Extinction rate of a population with infection, one-way infection and erosion

Each site of an infinite chain is empty (0) or holds a particle (1). Strings of adjacent sites change as follows:
1 → 0 at rate 1
10 → 11 and 01 → 11 at rate 0.75 each
10 → 11 at rate 0.5
10 → 00 and 01 → 00 at rate 2 each
Bound the gap α above the empty state: the supremum of the rates at which the mean particle number decays exponentially from every finite start.

Bounds are rounded outwards (lower ones down, upper ones up). Percentages come from the printed bounds.

Let [w] count the occurrences of a pattern w, with * for any site, and let a prime denote the expected rate of change. Empty sites can be eliminated, as in [10] = [1] − [11]. Then
[1]′ = −3[1] + 2[11]
[11]′ = 2[1] − 8[11] + 2[1*1] + 2[111]
[1*1]′ = 2[11] − 10[1*1] + 2[111] + 2[1**1] + 1.25[1*11] + 0.75[11*1]
[111]′ = 2[11] + 2[1*1] − 11[111] + 1.25[1*11] + 0.75[11*1] + 2[1111]

Lower bounds. These equations need not close. It is enough to find a combination F, at least a multiple of the particle number, with F′ ≤ −γF in every finite configuration; then α ≥ γ.
- F = [1] has F′ = −3[1] + 2[11]. On the configurations 1, 11, 101, 111, 1001, 1011, 1101, 1111, −F′/F is 3.00, 2.00, 3.00, 1.67, 3.00, 2.33, 2.33, 1.50. In general −F′ − F = 2[01] ≥ 0, so α ≥ 1.
- F = 12[1] + 5[11] has F′ = −26[1] − 16[11] + 10[1*1] + 10[111]. On the configurations 1, 11, 101, 111, 1001, 1011, 1101, 1111, −F′/F is 2.17, 2.34, 1.75, 1.96, 2.17, 2.05, 2.05, 1.78. In general −F′ − 1.29F = 0.07[1] + 0.45[01] + 10[001] + 20[011] ≥ 0, so α ≥ 1.29.
- F = 6[1] + 3[11] + [1*1] + [111] = 6[1] + 3[11] + [101] + 2[111] has F′ = −12[1] − 8[11] − 2[1*1] − 3[111] + 2[1**1] + 2.5[1*11] + 1.5[11*1] + 2[1111]. On the configurations 1, 11, 101, 111, 1001, 1011, 1101, 1111, −F′/F is 2.00, 2.13, 2.00, 2.19, 1.83, 1.89, 1.93, 2.00. In general −F′ − 1.54F = 0.06[1] + 0.7[01] + 0.54[011] + 2[0001] + 4.5[0011] + 2.46[0101] + 8[0111] + 1.04[1100] ≥ 0, so α ≥ 1.54.

Upper bounds. Ending the process once its particles span more than 3 sites only speeds the decay. The shapes 1, 11, 101, 111 then have the generator G = [[−7,2,0,0], [6,−8,0,2], [10,0,−14,2], [0,6,1,−9]]. The vector f = (17, 35, 22, 38) has −Gf = (49, 102, 62, 110) ≤ 2.92f, so α ≤ 2.92. Widths 2, 4, 6, 9, 12 with f optimized give 4.01, 2.44, 2.142, 2.077, 2.0724 (the last in 4 s).

An F with F′ ≥ −γF likewise gives α ≤ γ. Linear programs over the patterns up to each length, verified in integers, give:
length | α ≥ | α ≤ | seconds
1 | 1.00 | 3.00 | 0.2
2 | 1.29 | 2.30 | 0.2
3 | 1.57 | 2.132 | 0.2
4 | 1.79 | 2.087 | 0.2
5 | 1.94 | 2.076 | 0.3
6 | 2.020 | 2.0727 | 0.5
8 | 2.0648 | 2.0722 | 9

So 2.0648 ≤ α ≤ 2.0722, a width of 0.36% of the upper bound. Counts of single sites reach 48% of the upper bound.